Two-electron density-matrix bounds for quartet FeB at 3.4 Å, (11e, 10o)

The bond is stretched from 1.69 to 3.4 Å. H is the Coulomb Hamiltonian of 11 electrons in the 10 natural orbitals of a ⁴A₂ CASSCF/def2-SVP solution, with 10 inner orbitals (6 a₁, 2 b₁, 2 b₂) kept full. This finite model is defined by its integrals in double precision, and its lower bounds say nothing about the continuum.

Orbitals (C2v labels; main atomic weights):
1 (b₂): Fe 3dπ
2 (a₁): Fe 4sσ
3 (a₁): B 2sσ
4 (b₁): π; Fe 3d 52%, B 2p 48%
5 (a₂): Fe 3dδ
6 (a₁): Fe 3dσ
7 (a₁): Fe 3dδ
8 (b₁): π*; B 2p 51%, Fe 3d 48%
9 (b₂): B 2pπ
10 (a₁): B 2pσ

The determinant Φ with occupations |2222111000⟩ and unpaired spins up lies at −1286.4488 hartree. E is H's lowest quartet eigenvalue, in millihartree (mEh) from there, and −E will be called the correlation energy. How closely does each positivity condition bound E, and what does it forbid?

Energy bounds are rounded outwards (lower ones down, upper ones up). The gaps and percentages that follow come from the printed numbers, and are rounded down where marked ≥.

⟨H⟩ is linear in the one- and two-electron density matrices (the moments), so its minimum under conditions that every state obeys is a lower bound, here certified in interval arithmetic. The minimizing moments are called the optimum. With annihilators a, occupations n = a†a and their total N, ⟨B†B⟩ ≥ 0 for any linear combination B of monomials aa (D), a†a† (Q) or a†a (G). For aaa (T1) or a†aa (T2), the three-electron terms cancel in ⟨B†B + BB†⟩ ≥ 0. T2′ is ⟨B†B + CC†⟩ ≥ 0, where C is of type a†aa and B adds single annihilators to it. The moments are averaged over the quartet (Ψ's below, too), and obey the sum rules ⟨S²⟩ = 15/4 and ⟨X(N − 11)⟩ = 0 for X = 1 or a†a. So the 11 electrons form 16 singlet and 39 triplet pairs, and the 9 holes 21/2 and 51/2. The 755 distinct moments fill blocks of these sizes.
operators | A₁ | A₂ | B₁ | B₂
D, Q, spin 0 | 22 | 9 | 12 | 12
D, Q, spin 1 | 12 | 9 | 12 | 12
G, spin 0 | 34 | 18 | 24 | 24
G, spin 1 | 34 | 18 | 24 | 24
T1, spin 1/2 | 93 | 73 | 82 | 82
T1, spin 3/2 | 24 | 32 | 32 | 32
T2, spin 1/2 | 284 | 220 | 248 | 248
T2, spin 3/2 | 117 | 105 | 114 | 114

H couples Φ by V = 81 mEh to a function with occupations |2221111100⟩ that lies Δ = 125 above it, so those two alone reach about Δ/2 − √(V² + Δ²/4) = −40. Full CI (5,008 ⁴A₂ functions) gives a state Ψ with the leading weights |2221111100⟩ 0.352, |2222111000⟩ 0.310, |2220111200⟩ 0.280, |2201111120⟩ 0.011, |2201111102⟩ 0.010, |2202111020⟩ 0.0096 and occupations 2.000, 1.998, 1.888, 1.032, 1.000, 1.000, 1.000, 0.968, 0.058, 0.055. With such a weight, Φ may lie well above the Hartree–Fock determinant, which would make relative gaps look smaller. Another quartet lies only about 7.9 mEh higher, so an optimum may resemble a mixture of states more than Ψ. Ψ proves E ≤ −337.87 and is numerically exact, so a lower bound's gap to that is its own slack. Among cheaper upper bounds, CISD (250 functions) gives −311, CISDT (1,268 functions) gives −324.7 and CISDTQ (3,113 functions) gives −337.85, with excitations counted by orbital occupations.

In the ladder, Pauli caps each spin orbital at one electron. An eigenvalue is the least value of a condition's mean square over B with coefficients of norm 1, and the last column has those below −10⁻⁵ of the next two conditions, at each optimum.
conditions | E ≥ | gap | gap over −E | seconds | eigenvalues
D | −11550 | 11212.13 | 3318% | 0.3 | Q −4.5, G −25
D+Pauli | −10801 | 10463.13 | 3097% | 0.3 | Q −1.0, G −8.3
DQ | −6365 | 6027.13 | 1784% | 0.4 | G −3.5, T1 −0.50
DG | −455.9 | 118.03 | 35% | 0.7 | Q −0.34, T1 −0.32
DQG | −379.8 | 41.93 | 12% | 0.8 | T1 −0.059, T2 −0.11
DQG+T1 | −375.3 | 37.43 | 11% | 1.7 | T2 −0.086, T2′ −0.089
DQG+T2 | −354.54 | 16.67 | 4.9% | 10 | T1 −0.0073, T2′ −0.0041
DQG+T1+T2 | −354.48 | 16.61 | 4.9% | 9.4 | T2′ −0.0049
DQG+T1+T2′ | −353.55 | 15.68 | 4.6% | 13 | –

D alone lets orbital 3 [B 2sσ] hold 5.20 electrons, and Pauli closes 6.7% of the D gap.

The D+Pauli optimum violates Q, for example on orbital 5 [Fe 3dδ]. For B = a†₅↑a†₅↓, B†B = (1−n₅↑)(1−n₅↓) = 1 − n₅↑ − n₅↓ + n₅↑n₅↓ has the rounded mean 0.000 in Ψ, but −1.000 in that optimum. In all, Q closes 42% of the D+Pauli gap. Imposing this inequality alone gives E ≥ −10784, or 0.4% of the gain from Q.

The DQ optimum violates G, for example on orbitals 5 [Fe 3dδ] and 9 [B 2pπ]. For B = a†₉↑a₅↓, B†B = n₅↓(1−n₉↑) = n₅↓ − n₅↓n₉↑ has the mean 0.485 in Ψ, but −1.943 in that optimum. In all, G closes 99.3% of the DQ gap. Imposing this inequality alone gains next to nothing. All of G on these 2 orbitals gains next to nothing.

The DG optimum violates Q, for example on orbital 1 [Fe 3dπ]. For B = a†₁↑a†₁↓, B†B = (1−n₁↑)(1−n₁↓) = 1 − n₁↑ − n₁↓ + n₁↑n₁↓ has the rounded mean 0.000 in Ψ, but −0.088 in that optimum. In all, Q closes 64% of the DG gap. Imposing this inequality alone gives E ≥ −451.7, or 5.5% of the gain from Q.

The DQG optimum violates T1, for example on orbitals 3 [B 2sσ], 6 [Fe 3dσ], 7 [Fe 3dδ] and 10 [B 2pσ]. Take B₁ = a₁₀↑a₇↑a₃↑ and B₂ = a₁₀↑a₆↑a₃↑ (braces are anticommutators).
rounded mean of | Ψ | DQG
{B₁†, B₁} = n₃↑n₇↑n₁₀↑ + (1−n₃↑)(1−n₇↑)(1−n₁₀↑) = 1 − n₃↑ − n₇↑ − n₁₀↑ + n₃↑n₇↑ + n₃↑n₁₀↑ + n₇↑n₁₀↑ | 0.015 | 0.001
{B₂†, B₂} = n₃↑n₆↑n₁₀↑ + (1−n₃↑)(1−n₆↑)(1−n₁₀↑) | 0.015 | −0.004
{B₁†, B₂} = [n₃↑n₁₀↑ − (1−n₃↑)(1−n₁₀↑)]a†₇↑a₆↑ = −(1 − n₃↑ − n₁₀↑)a†₇↑a₆↑ | 0.000 | 0.024
The last column's −0.004 for B₂ is already impossible, and the cross term makes it worse. For B = B₁ − B₂, ⟨B†B + BB†⟩ = 0.001 − 0.004 − 2×0.024 = −0.051, against 0.030 in Ψ. In all, T1 closes 11% of the DQG gap. Imposing this 2×2 block alone gains next to nothing. All of T1 on these 4 orbitals gains next to nothing.

The DQG optimum violates T2, for example on orbitals 1 [Fe 3dπ] and 3 [B 2sσ]. For B = a†₃↓a₁↓a₁↑, {B†, B} = n₁↑n₁↓(1−n₃↓) + (1−n₁↑)(1−n₁↓)n₃↓ = n₃↓ + n₁↑n₁↓ − n₁↑n₃↓ − n₁↓n₃↓ has the mean 0.056 in Ψ, but −0.048 in that optimum. In all, T2 closes 60% of the DQG gap. Imposing this inequality alone gains next to nothing. All of T2 on these 2 orbitals gains next to nothing.

The DQG+T1 optimum violates T2, for example on orbitals 3 [B 2sσ] and 6 [Fe 3dσ]. For B = a†₃↓a₆↑a₃↑, {B†, B} = n₃↑(1−n₃↓)n₆↑ + (1−n₃↑)n₃↓(1−n₆↑) = n₃↓ − n₃↑n₃↓ + n₃↑n₆↑ − n₃↓n₆↑ has the rounded mean 0.000 in Ψ, but −0.012 in that optimum. In all, T2 closes 56% of the DQG+T1 gap. Imposing this inequality alone gains next to nothing. All of T2 on these 2 orbitals gains next to nothing.

T2′ closes 5.6% of the DQG+T1+T2 gap. Its eigenvalue −0.0049 at that optimum belongs to B = 0.72 a₃↑ + 0.32 n₃↓a₃↑ + 0.21 a†₃↓a₉↓a₉↑ + 0.20 a†₃↓a₁₀↓a₁₀↑ + 0.13 a†₃↓a₈↓a₈↑ + …

The optima's moments, here and above, are uncertified. In this selection, n with no arrow counts both spins, and S is an orbital's spin.
rounded mean of | Ψ | DQG+T1+T2′ | DQG+T1 | DQG | DQ
n₁ | 2.000 | 1.274 | 1.238 | 1.239 | 1.500
n₂ | 1.998 | 1.996 | 1.990 | 1.978 | 1.487
n₃ | 1.888 | 1.872 | 1.793 | 1.801 | 1.002
n₄ | 1.032 | 1.095 | 1.030 | 1.122 | 1.000
n₅ | 1.000 | 1.181 | 1.193 | 1.191 | 1.000
n₆ | 1.000 | 1.185 | 1.203 | 1.203 | 1.000
n₇ | 1.000 | 1.182 | 1.194 | 1.191 | 1.000
n₈ | 0.968 | 0.992 | 0.870 | 0.936 | 1.000
n₉ | 0.058 | 0.114 | 0.294 | 0.218 | 1.000
n₁₀ | 0.055 | 0.108 | 0.195 | 0.121 | 1.011
a†₈↑a†₈↓a₄↓a₄↑ | −0.313 | −0.277 | −0.244 | −0.266 | −0.001
a†₉↑a†₉↓a₃↓a₃↑ | −0.166 | −0.163 | −0.167 | −0.189 | 0.000
a†₁₀↑a†₁₀↓a₃↓a₃↑ | −0.159 | −0.155 | −0.173 | −0.195 | 0.000
S₅·S₇ | 0.250 | 0.148 | 0.128 | 0.129 | 0.000
S₆·S₇ | 0.250 | 0.166 | 0.168 | 0.168 | 0.000

So −353.55 ≤ E ≤ −337.87. CISD provably holds at least 311/379.8 ≥ 81.8% of the correlation energy by DQG, and 311/353.55 ≥ 87.9% by DQG+T1+T2′.